The anatomy of a DQG certificate for singlet thioformaldehyde (H₂CS) with C–S at 2.7 Å, (12e, 10o)

The model geometry, chosen for the singlet, is planar C2v, with these bond lengths in Å: C–S 1.61; each C–H 1.10. Angle: H1–C–H2 115°. From there C–S is set to 2.7 Å, the pieces moving rigidly. H is the Coulomb Hamiltonian of 12 electrons in the 10 natural orbitals of a ¹A₁ CASSCF/def2-SVP solution, with 6 inner orbitals (4 a₁, 1 b₁, 1 b₂) kept full. This finite model is defined by its integrals in double precision, and its lower bounds say nothing about the continuum.

Orbitals (C2v labels; main atomic weights):
1 (b₂): S 3p
2 (a₁): S 3s
3 (a₁): σ(C–H); C 2s 48%, H 1s 43%
4 (b₂): σ(C–H); C 2p 55%, H 1s 44%
5 (a₁): σ(C–S); S 3p 52%, C 2p 37%
6 (b₁): π(C–S); S 3p 56%, C 2p 44%
7 (b₁): π*(C–S); C 2p 55%, S 3p 45%
8 (a₁): σ*(C–S); S 3p 48%, C 2p 37%
9 (b₂): σ*(C–H); H 1s 55%, C 2p 42%
10 (a₁): σ*(C–H); H 1s 53%, C 2s 27%

The determinant Φ with occupations |2222220000⟩ lies at −436.0608 hartree. E is H's lowest singlet eigenvalue, in millihartree (mEh) from there, and −E will be called the correlation energy. Which spin and symmetry blocks of the D, Q and G conditions carry the lower bound, and which squares hold its slack?

Energy bounds are rounded outwards (lower ones down, upper ones up). The gaps and percentages that follow come from the printed numbers, except the channels' shares in Φ and Ψ, which are rounded to add up to 100%.

⟨H⟩ is linear in the one- and two-electron density matrices (the moments), so its minimum under conditions that every state obeys is a lower bound, here certified in interval arithmetic. The minimizing moments are called the optimum. With annihilators a, occupations n = a†a and their total N, ⟨B†B⟩ ≥ 0 for any linear combination B of monomials aa (D), a†a† (Q) or a†a (G). For aaa (T1) or a†aa (T2), the three-electron terms cancel in ⟨B†B + BB†⟩ ≥ 0. T2′ is ⟨B†B + CC†⟩ ≥ 0, where C is of type a†aa and B adds single annihilators to it. The moments are spin-invariant, and obey the sum rules ⟨X(N − 12)⟩ = ⟨XS_z⟩ = 0 for X = 1 or a†a. So the 12 electrons form 21 singlet and 45 triplet pairs, and the 8 holes 10 and 18. The singlet operators are P(p,q) = (a_p↑a_q↓ + a_q↑a_p↓)/√2, P(p,p) = a_p↑a_p↓ and C(p,q) = (a†_p↑a_q↑ + a†_p↓a_q↓)/√2, and the triplets are represented by R(p,q) = a_p↑a_q↑ and M(p,q) = a†_p↑a_q↓. Each condition thus splits into a singlet and a triplet channel, which are matrices with a row for each operator.

Full CI (3,644 ¹A₁ functions) gives a state Ψ with the leading weights |2222220000⟩ 0.529, |2222202000⟩ 0.231, |2222111100⟩ 0.098, |2222020200⟩ 0.063, |2222002200⟩ 0.049, |2211220011⟩ 0.0034 and occupations 1.999, 1.999, 1.980, 1.974, 1.663, 1.318, 0.682, 0.340, 0.023, 0.022. With such a weight, Φ may lie well above the Hartree–Fock determinant, which would make relative gaps look smaller. Another singlet lies only about 7.2 mEh higher, so an optimum may resemble a mixture of states more than Ψ. Ψ proves E ≤ −254.706 and is numerically exact, so a lower bound's gap to that is its own slack. DQG gives E ≥ −278.1 in 0.5 s, a gap of 23.394 mEh, or 9.2% of the correlation energy.

The multipliers found write H − L = Σ w B†B, with L the bound and w ≥ 0 in mEh, up to the sum rules and the spin average. So in Φ the squares add up to −L = 278.1 mEh. These are the largest, with the leading terms of each normalized B (all such details are uncertified).
block | terms of B that annihilate Φ | its other terms | w | ⟨B†B⟩ in Φ | product
G singlet A₁ | 0.37 C(5,8) − 0.34 C(10,10) − 0.31 C(9,9) + … | −0.34 C(3,3) + 0.31 C(1,1) − 0.30 C(4,4) − 0.25 C(7,6) + 0.21 C(2,2) + … | 1439 | 0.098 | 141
G singlet A₁ | 0.67 C(4,9) − 0.51 C(3,10) − 0.23 C(10,10) + … | −0.17 C(4,4) − 0.15 C(3,3) + 0.12 C(5,5) + 0.10 C(9,4) − 0.08 C(10,3) + … | 796 | 0.021 | 16.7
G singlet A₁ | 0.39 C(3,5) + 0.39 C(5,8) − 0.35 C(3,10) + … | −0.22 C(5,5) + 0.14 C(8,5) − 0.14 C(7,6) + 0.14 C(3,3) + 0.10 C(1,1) + … | 338 | 0.042 | 14.2
Q singlet A₁ | 0.82 P†(3,3) + 0.32 P†(4,4) + 0.20 P†(5,5) + … | 0.12 P†(7,7) + 0.11 P†(8,8) + 0.07 P†(10,10) + 0.06 P†(9,9) + 0.03 P†(8,10) | 304 | 0.035 | 10.6
That is 66% of the sum.

In Ψ they add up to the gap, and the bound would be exact if every B annihilated Ψ. These are the largest there.
block | terms of B that annihilate Φ | its other terms | w | ⟨B†B⟩ in Ψ | product
G singlet B₁ | 0.53 C(3,7) + 0.47 C(3,6) − 0.36 C(7,10) + … | 0.13 C(8,6) − 0.08 C(10,6) + 0.07 C(7,3) − 0.05 C(7,5) + … | 235 | 0.0081 | 1.90
G singlet A₁ | 0.37 C(5,8) − 0.34 C(10,10) − 0.31 C(9,9) + … | −0.34 C(3,3) + 0.31 C(1,1) − 0.30 C(4,4) − 0.25 C(7,6) + 0.21 C(2,2) + … | 1439 | 0.0011 | 1.58
G triplet A₁ | 0.66 M(3,3) − 0.48 M(9,9) − 0.39 M(10,10) + … | −0.06 M(7,6) + … | 276 | 0.0040 | 1.10
G triplet A₁ | 0.70 M(3,10) − 0.66 M(4,9) + 0.11 M(5,10) + … | 0.08 M(9,4) − 0.06 M(10,3) + 0.05 M(7,6) − 0.04 M(10,5) − 0.02 M(8,5) | 722 | 0.0015 | 1.08
That is 24% of the sum.

Each channel's share of those two sums, over all its squares before rounding, and the bound without it:
channel | rows | in Φ | in Ψ | E ≥ without it | factor on the gap
D singlet | 55 | 6% | 7% | −282.6 | ×1.19
D triplet | 45 | < 1% | 6% | −279.8 | ×1.07
Q singlet | 55 | 19% | 20% | −335.9 | ×3.47
Q triplet | 45 | < 1% | 2% | −278.6 | ×1.02
G singlet | 100 | 67% | 42% | −1215 | ×41.0
G triplet | 100 | 8% | 23% | −289.5 | ×1.49

Without the G singlet, the optimum violates G, for example on orbitals 5 [σ(C–S)], 6 [π(C–S)], 7 [π*(C–S)] and 8 [σ*(C–S)]. Take B₁ = a†₇↑a₆↑, B₂ = a†₇↓a₆↓ and B₃ = a†₅↑a₈↑.
rounded mean of | Ψ | optimum
B₁†B₁ = n₆↑(1−n₇↑) = n₆↑ − n₆↑n₇↑ | 0.626 | 0.265
B₂†B₂ = n₆↓(1−n₇↓) = n₆↓ − n₆↓n₇↓ | 0.626 | 0.265
B₃†B₃ = (1−n₅↑)n₈↑ = n₈↑ − n₅↑n₈↑ | 0.136 | 0.213
B₁†B₂ = a†₆↑a₇↑a†₇↓a₆↓ = −a†₆↑a†₇↓a₇↑a₆↓ | −0.012 | −0.108
B₁†B₃ = a†₆↑a₇↑a†₅↑a₈↑ = −a†₅↑a†₆↑a₈↑a₇↑ | −0.045 | 0.238
B₂†B₃ = a†₆↓a₇↓a†₅↑a₈↑ = −a†₅↑a†₆↓a₈↑a₇↓ | 0.123 | 0.291
For B = B₁ + B₂ − B₃, the last column gives ⟨B†B⟩ = 0.265 + 0.265 + 0.213 − 2×0.108 − 2×0.238 − 2×0.291 = −0.531, against 1.208 in Ψ.

Without the Q singlet, the optimum violates Q, for example on orbital 1 [S 3p]. For B = a†₁↑a†₁↓, B†B = (1−n₁↑)(1−n₁↓) = 1 − n₁↑ − n₁↓ + n₁↑n₁↓ has the rounded mean 0.000 in Ψ, but −0.075 in that optimum.

Without the G triplet, the optimum violates G, for example on orbitals 5 [σ(C–S)] and 6 [π(C–S)]. Take B₁ = a†₆↑a₆↓ and B₂ = a†₅↑a₅↓.
rounded mean of | Ψ | optimum
B₁†B₁ = (1−n₆↑)n₆↓ = n₆↓ − n₆↑n₆↓ | 0.053 | 0.022
B₂†B₂ = (1−n₅↑)n₅↓ = n₅↓ − n₅↑n₅↓ | 0.052 | 0.020
B₁†B₂ = a†₆↓a₆↑a†₅↑a₅↓ = a†₅↑a†₆↓a₆↑a₅↓ | −0.045 | −0.050
In the last column the cross term's size exceeds the Cauchy–Schwarz limit √(0.022×0.020) = 0.021. For B = B₁ + B₂, ⟨B†B⟩ = 0.022 + 0.020 − 2×0.050 = −0.058, against 0.015 in Ψ.

Without the D singlet, the optimum violates D, for example on orbitals 5 [σ(C–S)], 8 [σ*(C–S)] and 9 [σ*(C–H)]. Take B₁ = a₅↓a₅↑, B₂ = a₈↓a₈↑ and B₃ = a₉↓a₉↑.
rounded mean of | Ψ | optimum
B₁†B₁ = n₅↑n₅↓ | 0.779 | 0.814
B₂†B₂ = n₈↑n₈↓ | 0.117 | 0.139
B₃†B₃ = n₉↑n₉↓ | 0.005 | 0.006
B₁†B₂ = a†₅↑a†₅↓a₈↓a₈↑ | −0.295 | −0.312
B₁†B₃ = a†₅↑a†₅↓a₉↓a₉↑ | −0.004 | −0.044
B₂†B₃ = a†₈↑a†₈↓a₉↓a₉↑ | 0.002 | −0.009
For B = B₁ + 2B₂ + 3B₃, the last column gives ⟨B†B⟩ = 0.814 + 4×0.139 + 9×0.006 − 4×0.312 − 6×0.044 − 12×0.009 = −0.196, against 0.112 in Ψ.

Without the D triplet, the optimum violates D, for example on orbitals 4 [σ(C–H)] and 9 [σ*(C–H)]. For B = a₉↑a₄↑, B†B = n₄↑n₉↑ has the mean 0.003 in Ψ, but −0.002 in that optimum.

Dropping a single symmetry block of G gives these lower bounds, and factors on the gap.
symmetry | rows | singlet | triplet
A₁ | 38 | −1187 (×39.9) | −289.3 (×1.48)
A₂ | 12 | −278.3 (×1.01) | −278.5 (×1.02)
B₁ | 20 | −284.8 (×1.29) | −278.1 (×1.00)
B₂ | 30 | −287.0 (×1.38) | −280.4 (×1.10)

Adding three-index channels to DQG, one at a time:
added | rows | E ≥ | gap closed | seconds
T1 doublet | 330 | −264.33 | 59% | 1.1
T1 quartet | 120 | −276.5 | 6.8% | 0.6
T2′ doublet | 1010 | −256.470 | 92% | 7.3
T2′ quartet | 450 | −267.84 | 44% | 1.3
all four | 1910 | −256.453 | 93% | 12